A Landau-level droplet of ten spin-polarized fermions at L = 79 with second-level Coulomb repulsion: bounds from smaller clusters

Ten spin-polarized fermions in the plane are restricted to one Landau level, with orbitals of angular momentum 0, 1, 2, … and total angular momentum L = 79, which leaves 6,912 states. A pair of relative angular momentum m (odd) has the energy V_m = [(2m − 1)!!/(2m)!!] (8m − 3)(8m − 11)/[16(2m − 1)(2m − 3)], which is 1/r in the n = 1 level, scaled. Bound the least interaction energy E.

Bounds are rounded outwards (lower ones down, upper ones up), the certificate's constant down, and the first term of each S(x) up. Gaps come from the printed numbers.

The energy is Σ V_m n_m, where n_m ≥ 0 is the mean number of pairs with that m, so conditions on the n_m bound it from below. The m of the 45 pairs sum to 10/2 times the part of L that isn't in the centre of mass, so Σ m n_m ≤ 10·79/2 = 395, a mean m ≤ 79/9. The optimum, on the convex hull of V_m, is n₇ = 5 and n₉ = 40, with V₇ ≈ 0.2184 and V₉ ≈ 0.1913, so E ≥ 5·0.2184 + 40·0.1913 → 8.74.

The guiding-centre structure factor at wave number √x is a mean square. Averaged over directions, that says S(x) = 5 exp(x/2) + Σ n_m L_m(x) ≥ 0, with Laguerre's L_m. With the first term rounded up, that optimum has S(0.4) ≈ 6.11 + 5·(−0.458) + 40·(−0.492) ≈ −15.9. Imposing it at 19 points up to x = 5 gives 10.87, at n₁ ≈ 5.35, n₅ ≈ 22.00, n₉ ≈ 2.15, n₁₁ ≈ 3.98, n₁₇ ≈ 1.21 and n₁₉ ≈ 10.31 (rounded afterwards). The rounded certificate is V_m ≥ 0.3916 − 0.014 m + 0.166 L_m(0.4) + 0.0117 L_m(1) + 0.00156 L_m(4) + 0.000948 L_m(5) for m = 1, 3, …, 79, so E ≥ 45·0.3916 − 0.014·395 − 0.166·6.11 − 0.0117·8.25 − 0.00156·36.95 − 0.000948·60.92 ≥ 10.86. The unrounded certificate, which isn't printed, proves the stronger 10.87.

Clusters give another bound. Let e_k(M) be the least energy of k particles with angular momentum M. Any k of the ten have the same energy per pair as the whole, and a mean internal M ≤ 79(k − 1)/9, so the lower convex hull of e_k over all M ≤ 79 bounds that energy. Only M near the mean are listed, but the hull also takes in the others, bounded by diagonalization or by the hull for k − 1.
k = 3, mean M ≤ 158/9: for M = 13 to 22, e₃ ≥ 0.7437, 0.7316, 0.6518, 0.6518, 0.6419, 0.5885, 0.5885, 0.5809, 0.5409, 0.5409. The hull rests on M = 15 and 18, so E ≥ (45/3)·[(4/27)·0.6518 + (23/27)·0.5885] ≥ 8.96.
k = 4, mean M ≤ 79/3: for M = 22 to 31, e₄ ≥ 1.4134, 1.4134, 1.388, 1.3693, 1.2803, 1.2803, 1.2626, 1.2495, 1.1779, 1.1779. The hull rests on M = 26 and 30, so E ≥ (45/6)·[(11/12)·1.2803 + (1/12)·1.1779] ≥ 9.53.

From above, the best single configuration, in the orbitals 1, 2, 6, 7, 8, 9, 10, 11, 12, 13, has n₁, n₃, …, n₁₅ ≈ 6.90, 7.06, 4.51, 5.14, 4.64, 3.64, 2.85, 2.78 and, from all its unrounded n_m, E ≤ 11.40. Diagonalization gives 6.40, 6.02, 6.17, 5.29, 4.46, 3.69, 3.19, 2.79 and E ≤ 11.22.
bound | largest matrix | E ≥ | gap/11.22 | time
pairs | 1 | 8.74 | 22% | –
pairs and S(x) | 1 | 10.87 | 3.1% | 0.1 s
k = 3 | 40 | 8.96 | 20% | 20 ms
k = 4 | 351 | 9.53 | 15% | 0.1 s

For L = 76 to 81, the best of these methods, rerun at each L, put E in [11.09, 11.42], [11.02, 11.34], [10.94, 11.27], [10.87, 11.22], [10.80, 11.16], [10.73, 11.08].